The Ising ferromagnet in a field on a three-dimensional net with coordination 3 and 4, from its Lee–Yang zeros

The infinite net has sites A to E in each cell (r₁,r₂,r₃). The bonds are A–B, A–B(−1,0,0), A–E(0,−1,0), B–C, C–D, C–E, D–D(0,0,1), E–E(0,0,1) and their translates, where a bare letter means cell 0. Relative to all spins up, each bond of unlike spins has weight u = e^(−2βJ) = 3/5, and each down spin z = e^(−2βh) = 2/3. Bound p = lim (ln Z)/N per site.

Bounds, including that on the zeros' angle, are rounded outwards (lower ones down, upper ones up). Gaps come from the printed numbers.

By Lee and Yang all zeros lie at z = e^(iθ), so p is the mean of g(x) = ½ ln(1/9 + (2/3)x) over x = 2 − 2cos θ in [0, 4], and g's derivatives alternate in sign. The cluster expansion p = Σ bₖzᵏ gives cₖ = ⟨cos kθ⟩ = −k bₖ, and then ⟨x⟩ = 2 − 2c₁, ⟨x²⟩ = 6 − 8c₁ + 2c₂, and so on.

A cell has four sites of coordination 3 and one site of coordination 4, eight bonds, no triangles and no four-rings. Expanding the density of down spins on Weitz's tree of self-avoiding walks gives, per cell of five sites:
5b₁ = 4u³ + u⁴, so c₁ = −621/3125
5b₂ = 5u⁴ + 2u⁵ − 6u⁶ − 2u⁷ − (3/2)u⁸, so c₂ ≈ −0.1770
5b₃ = 8u⁵ + 5u⁶ − 22u⁷ − 11u⁸ + (28/3)u⁹ + 3u¹⁰ + 6u¹¹ + (10/3)u¹², so c₃ ≈ −0.1176
5b₄ = 14u⁶ + 14u⁷ − (125/2)u⁸ − 50u⁹ + 74u¹⁰ + 42u¹¹ − 6u¹² + 14u¹³ − 12u¹⁴ − 20u¹⁵ − (35/4)u¹⁶, so c₄ ≈ −0.06018
5b₅ = 27u⁷ + 36u⁸ − 159u⁹ − 189u¹⁰ + 302u¹¹ + 292u¹² − 174u¹³ − 65u¹⁴ − (51/5)u¹⁵ − 153u¹⁶ − 55u¹⁷ + 54u¹⁸ + 70u¹⁹ + (126/5)u²⁰, so c₅ ≈ −0.02180
5b₆ = 56u⁸ + 94u⁹ − 400u¹⁰ − 636u¹¹ + (6031/6)u¹² + 1420u¹³ − 995u¹⁴ − (2818/3)u¹⁵ + (641/2)u¹⁶ − 618u¹⁷ − 378u¹⁸ + 744u¹⁹ + (1425/2)u²⁰ + (562/3)u²¹ − 245u²² − 252u²³ − 77u²⁴, so c₆ ≈ −0.0005427
The next cₖ are about 0.0126, 0.0209, 0.0256, 0.0255, 0.0204, 0.0111, 0.000308, −0.00929.

For k = 0, 1, …, the moments mₖ = ⟨xᵏ⟩ begin 1, 7492/3125, then about 7.23584, 24.0732, 84.1077, 302.414. The means of (4 − x)xᵏ begin 5008/3125, then about 2.35392, 4.87013, 12.1852, 34.0170. These means, and the rules and series below, use the unrounded cₖ.

A Gauss, Radau or Lobatto rule replaces the spectrum by a few weighted nodes with the same moments up to order K, fixing none, one or both ends of x's range as nodes. The others are the roots of a polynomial that is orthogonal under the weight which vanishes at those ends. The rule integrates a Hermite interpolant of g, whose remainder has one sign, so rules with a node at 0 give lower bounds and the others upper bounds.
K = 1: Lobatto gives 0.4006 g(0) + 0.5994 g(4) ≈ −0.440 + 0.306, so p ≥ −0.134.
   Gauss gives g(2.3974), so p ≤ 0.269.
K = 2: Radau gives 0.2057 g(0) + 0.7943 g(3.018) ≈ −0.226 + 0.299, so p ≥ 0.073.
   Radau gives 0.6331 g(1.469) + 0.3669 g(4) ≈ 0.0274 + 0.1874, so p ≤ 0.215.
K = 3: Lobatto gives 0.1162 g(0) + 0.5892 g(2.069) + 0.2946 g(4) ≈ −0.128 + 0.118 + 0.150, so p ≥ 0.140.
   Gauss, from the roots of x² − 4.5196x + 3.5997, gives 0.4439 g(1.032) + 0.5561 g(3.487) ≈ −0.050 + 0.248, so p ≤ 0.198.
K = 4: Radau, from the roots of x² − 5.125x + 5.427, gives 0.06924 g(0) + 0.4596 g(1.495) + 0.4712 g(3.630) ≈ −0.0761 + 0.0235 + 0.2188, so p ≥ 0.166.
   Radau, from the roots of x² − 3.562x + 2.193, gives 0.32855 g(0.7916) + 0.44605 g(2.7704) + 0.22540 g(4) ≈ −0.0736 + 0.1499 + 0.1151, so p ≤ 0.192.

Gaps are relative to the last row's midpoint, p ≈ 0.187, and some odd K are skipped.
K | p ≥ | p ≤ | gap/p
5 | 0.177 | 0.189 | 6.4%
6 | 0.1820 | 0.1876 | 3.0%
7 | 0.1844 | 0.1871 | 1.4%
8 | 0.1855 | 0.1869 | 0.75%
10 | 0.18635 | 0.18668 | 0.18%
12 | 0.186557 | 0.186637 | 0.043%
14 | 0.186607 | 0.186628 | 0.011%
These rules and 14 exact moments took 9 s. Up to K = 1 the lower rules don't beat the trivial p ≥ 0. The cluster expansion begins with about 0.1325 + 0.03932 + 0.01161 + 0.002972 ≈ 0.1864. Over a range of z, K = 8 gives:
z | p ≥ | p ≤
1/10 | 0.020797 | 0.020798
1/4 | 0.055885 | 0.055886
1/2 | 0.12731 | 0.12746
2/3 | 0.1855 | 0.1869
3/4 | 0.2175 | 0.2207
9/10 | 0.276 | 0.289

The magnetization is M = ⟨(5/9)/(1/9 + (2/3)x)⟩. That function's derivatives have the opposite signs, so the K = 14 rules swap sides and give 0.48414 ≤ M ≤ 0.48462. The lowest node of the upper rule for p, x = 0.304, proves that zeros come within 0.559 radians of z = 1.